Replacing the long-range repulsion in an 11-dot piece of the triangular lattice by a short-range lower bound

The dots, with one orbital each, lie on a triangular grid:

 1   2   3   4   5
   6   7       8   9
    10  11

The 17 nearest-neighbour bonds are 1–2–3–4–5, 6–7, 8–9, 10–11, 1–6, 2–6, 2–7, 3–7, 4–8, 5–8, 5–9, 6–10, 7–10 and 7–11. The Hamiltonian is H = −t Σ hᵢⱼ + U Σ nᵢ↑nᵢ↓ + Σ Vᵢⱼnᵢnⱼ, where hᵢⱼ = Σσ (c†ᵢσ cⱼσ + h.c.) hops along a bond. Here t = 1 and U = 20, so energies are in units of t. The last sum has each pair of dots once. At r spacings apart, Vᵢⱼ is 6/r rounded to 0.01.

E₀ is the lowest energy of this finite extended Hubbard model with four electrons. How much of the repulsion can a short-range model keep, while staying below it as an operator?

Bounds are rounded outwards (lower ones down, upper ones up), and the uniform repulsion W is rounded down. Errors come from the printed numbers.

Up to one-body terms the repulsion is ½Σᵢⱼ Vᵢⱼnᵢnⱼ, with Vᵢᵢ = U. Some of its rows are:
dot 1: 20.00, 6.00, 3.00, 2.00, 1.50, 6.00, 3.46, 1.66, 1.31, 3.00, 2.27
dot 2: 6.00, 20.00, 6.00, 3.00, 2.00, 6.00, 6.00, 2.27, 1.66, 3.46, 3.00
dot 3: 3.00, 6.00, 20.00, 6.00, 3.00, 3.46, 6.00, 3.46, 2.27, 3.00, 3.46
dot 4: 2.00, 3.00, 6.00, 20.00, 6.00, 2.27, 3.46, 6.00, 3.46, 2.27, 3.00
dot 5: 1.50, 2.00, 3.00, 6.00, 20.00, 1.66, 2.27, 6.00, 6.00, 1.73, 2.27
dot 6: 6.00, 6.00, 3.46, 2.27, 1.66, 20.00, 6.00, 2.00, 1.50, 6.00, 3.46

Put xᵢ = nᵢ − ρᵢ, with ρ = (0.61, 0.23, 0.15, 0.5, 0.37, 0.23, 0.21, 0.27, 0.73, 0.46, 0.24) rounded from the density of H's numerical ground state, so that Σxᵢ = 0; all eigenvalues below are on such neutral vectors. If V − W is positive semidefinite on them, dropping ½x·(V − W)x can only lower the energy. This is Onsager's argument, and it leaves the repulsion W and a one-body potential. The simpler model's ground state, tried in the full H, also gives an upper bound. A uniform on-site W can be as large as V's least eigenvalue, 11.780, whose charge pattern is (0.05, 0.24, −0.53, 0.50, −0.26, −0.33, 0.35, −0.19, 0.21, 0.10, −0.16). With W = 11.77, the dropped term's mean in H's numerical ground state is spread over V's eigenvectors as follows.

eigenvalue v | ⟨x²⟩ along it | ½(v − 11.77)⟨x²⟩
11.780 | 0.2954 | 0.001
12.175 | 0.3155 | 0.064
12.591 | 0.2960 | 0.122
13.318 | 0.3176 | 0.246
13.846 | 0.2374 | 0.246
14.775 | 0.2671 | 0.401
15.456 | 0.2402 | 0.443
19.343 | 0.1467 | 0.555
20.870 | 0.0934 | 0.425
29.802 | 0.0284 | 0.256

A small semidefinite program then chooses, for each of three ranges, a W that is positive semidefinite on neutral vectors and makes that mean nearly least, and V − W ⪰ 0 is checked exactly after rounding. The longest-ranged W is not shown. The table has each entry where some W isn't 0.

dot or pair | V | W on-site | W up to one bond
1 | 20.00 | 13.91 | 16.52
2 | 20.00 | 11.78 | 15.48
3 | 20.00 | 11.68 | 15.01
4 | 20.00 | 10.52 | 15.16
5 | 20.00 | 13.70 | 16.50
6 | 20.00 | 10.53 | 15.31
7 | 20.00 | 12.06 | 14.91
8 | 20.00 | 13.47 | 14.76
9 | 20.00 | 11.85 | 16.55
10 | 20.00 | 13.75 | 16.70
11 | 20.00 | 11.62 | 15.64
1–2 | 6.00 | 0 | 2.23
1–6 | 6.00 | 0 | 2.19
2–3 | 6.00 | 0 | 1.98
2–6 | 6.00 | 0 | 1.74
2–7 | 6.00 | 0 | 1.56
3–4 | 6.00 | 0 | 1.83
3–7 | 6.00 | 0 | 1.59
4–5 | 6.00 | 0 | 2.16
4–8 | 6.00 | 0 | 1.45
5–8 | 6.00 | 0 | 1.92
5–9 | 6.00 | 0 | 2.74
6–7 | 6.00 | 0 | 1.58
6–10 | 6.00 | 0 | 2.13
7–10 | 6.00 | 0 | 2.18
7–11 | 6.00 | 0 | 1.84
8–9 | 6.00 | 0 | 1.85
10–11 | 6.00 | 0 | 2.76

Each interacting model's energy is certified by Cholesky factorization in every spin sector, in about 0.8 s. The best determinant found, which breaks spin symmetry with |n↑ − n↓| up to 0.84, gives 9.063, which is 0.722 above the last row's upper bound. Errors are measured from that bound, as shares of this correlation energy.

W | largest eigenvalue of V − W | dropped term's mean in H's state | Σ⟨nᵢ↑nᵢ↓⟩ in the simpler model | E₀ ≥ | E₀ ≤ | lower bound's error
none (Hartree) | 29.80 | 15.928 | 0.86 | −17.963 | 31.059 | 3643%
uniform on-site | 18.03 | 2.759 | 0.04 | 4.569 | 10.395 | 522%
on-site | 17.44 | 2.104 | 0.03 | 5.103 | 10.493 | 448%
up to one bond | 8.53 | 0.497 | 0.02 | 7.782 | 8.426 | 77%
up to two bonds | 1.38 | 0.193 | 0.02 | 8.141 | 8.347 | 28%
all of V | 0.00 | 0.000 | 0.02 | 8.340 | 8.341 | –

A lower bound loses the dropped mean plus whatever the simpler model gains by relaxing: in the row “on-site”, 2.104 + 1.134 = 3.238. Cutting V off in the fluctuations x, while keeping the one-body potential, isn't safe. Taking U alone or U and the bonds' Vᵢⱼ as W leaves least eigenvalues of −8.22 and −8.67 in V − W, and gives energies of about 13.886 and 8.223, the first of which is above E₀. The uniform model's lowest state is a triplet, while the full model's is a singlet.